Enclosing the natural occupation numbers of triplet PBr

PBr has a bond of 2.20 Å, with z pointing from P to Br. Ĥ is the Coulomb Hamiltonian of 12 electrons (38 more are frozen) in 8 orbitals: 10σ² 11σ² 12σ² 5π⁴ 6π² of Hartree–Fock (ROHF) in cc-pVTZ, and the virtual combination closest to the STO-3G space. Its rounded integrals define a finite-basis problem, not the continuum one. Energies are in mEh, with totals counted from E(ROHF) = −2913.208 Eh. The spin-averaged Fock levels are 10σ −1038 (86% on Br), 11σ −734 (74% on P), 12σ −467 (54% on Br), 5π −451 (95% on Br), 6π −165 (95% on P) and 13σ 217 (66% on P). Percentages are uncertified weights of orbitals on atoms and, below, of vectors in excitations i → a of the ROHF determinant (only the largest are listed).

ψ is the lowest of 96 ³A₂ states (in C₂v), and n₁ ≥ … ≥ n₈ are the eigenvalues of its spin-summed one-electron density matrix. Given sharp floors L under its energy and β under the next level, bound them from the energies E and occupations of trial states φ: Ritz vectors in the Hartree–Fock determinant's Krylov spaces. Bounds are rounded outwards. Widths are taken from the printed bounds; other table entries, intermediate steps and diagnostics use unrounded values.

The margin (±) from Weyl's inequality is rounded up.

The second ³A₂ level (90% 5π → 6π), rounded down, is β = 194. A verified Cholesky factorization of Ĥ − β plus a rank-one term proves that only ψ lies below it (this step needs the whole matrix, and is not timed below). A converged Temple bound gives L ≈ −19.892. By Eckart, the angle between φ and ψ has sin²θ ≤ (E − L)/(β − L). Half of any orbital's occupation is a probability, sin²α, and no measurement separates two states by more than their angle, so α moves by at most θ. By min–max this holds for each n_k.

Krylov 4 lies 0.37705 above L, so θ ≤ arcsin √(0.37705/213.892) ≈ 0.04200. Its n₈ = 0.0326 has α = 0.1280, so ψ's lies between 2 sin²(0.1280 − θ) and 2 sin²(0.1280 + θ), in [0.014, 0.058]. Its n₅ = 1.9745 has α = 1.4577, so ψ's lies between 2 sin²(1.4577 − θ) and 2 sin²(1.4577 + θ), in [1.952, 1.990]. Weyl's inequality with the trace distance gives only n₈ = 0.0326 ± 0.0840, which does not even prove it positive. The last column divides by the uncertified true n₈ = 0.0328.
φ | dimension | ms to find φ | E − L | θ ≤ | true θ (uncertified) | n₅ of φ | of ψ | n₈ of φ | of ψ | width/n₈
ROHF | 1 | <0.1 | 19.9 | 0.310 | 0.16 | 2 | [1.813, 2] | 0 | [0, 0.187] | 5.7
Krylov 2 | 2 | 0.4 | 3.02 | 0.120 | 0.073 | 1.9847 | [1.915, 2] | 0.0235 | [0, 0.103] | 3.1
Krylov 4 | 4 | 0.6 | 0.377 | 0.0420 | 0.034 | 1.9745 | [1.952, 1.990] | 0.0326 | [0.014, 0.058] | 1.3
Krylov 6 | 6 | 0.9 | 0.0892 | 0.0205 | 0.016 | 1.9740 | [1.963, 1.983] | 0.0330 | [0.023, 0.045] | 0.67
Krylov 8 | 8 | 1 | 0.0104 | 0.00697 | 0.0052 | 1.9741 | [1.9708, 1.9772] | 0.0329 | [0.0294, 0.0366] | 0.22
Krylov 12 | 12 | 2 | 7.62×10⁻⁵ | 0.000597 | 0.00038 | 1.9741 | [1.97385, 1.97440] | 0.0328 | [0.03251, 0.03313] | 0.019

With Krylov 12's θ ≤ 0.000597:
occupation | φ's natural orbital | in φ | α | in ψ
n₁ | 93% 10σ | 1.99966 | 1.55775 | [1.999627, 1.999691]
n₂, n₃ | 100% 5π | 1.99561 | 1.52391 | [1.99549, 1.99572]
n₄ | 89% 11σ | 1.99391 | 1.51557 | [1.99377, 1.99404]
n₅ | 90% 12σ | 1.97413 | 1.45681 | [1.97385, 1.97440]
n₆, n₇ | 100% 6π | 1.00414 | 0.78747 | [1.0029, 1.0054]
n₈ | 100% 13σ | 0.03282 | 0.12845 | [0.03251, 0.03313]

Between 0.02 and 1.98, a common rule for choosing active orbitals, lie n₅ to n₈, and provably no others. Lowering L by 0.1 would widen n₈ to [0.022, 0.045], by 1 to [0.007, 0.077] and by 10 to [0, 0.225].

Varying P–Br, with new orbitals, Krylov 12 gives:
P–Br | E − L | β − L | θ ≤ | n₅ of φ | of ψ | n₈ of φ | of ψ
2.20 Å | 7.62×10⁻⁵ | 214 | 0.000597 | 1.9741 (12σ) | [1.97385, 1.97440] | 0.0328 (13σ) | [0.03251, 0.03313]
2.60 Å | 0.000410 | 167 | 0.00157 | 1.9396 (12σ) | [1.9385, 1.9408] | 0.0684 (13σ) | [0.0673, 0.0696]
3.00 Å | 0.00226 | 127 | 0.00423 | 1.8755 (12σ) | [1.8713, 1.8796] | 0.1330 (13σ) | [0.1287, 0.1372]
3.50 Å | 0.0121 | 91 | 0.0116 | 1.7413 (12σ) | [1.725, 1.757] | 0.2658 (13σ) | [0.250, 0.282]

So n₈ rises at each step from 2.20 Å to 3.50 Å.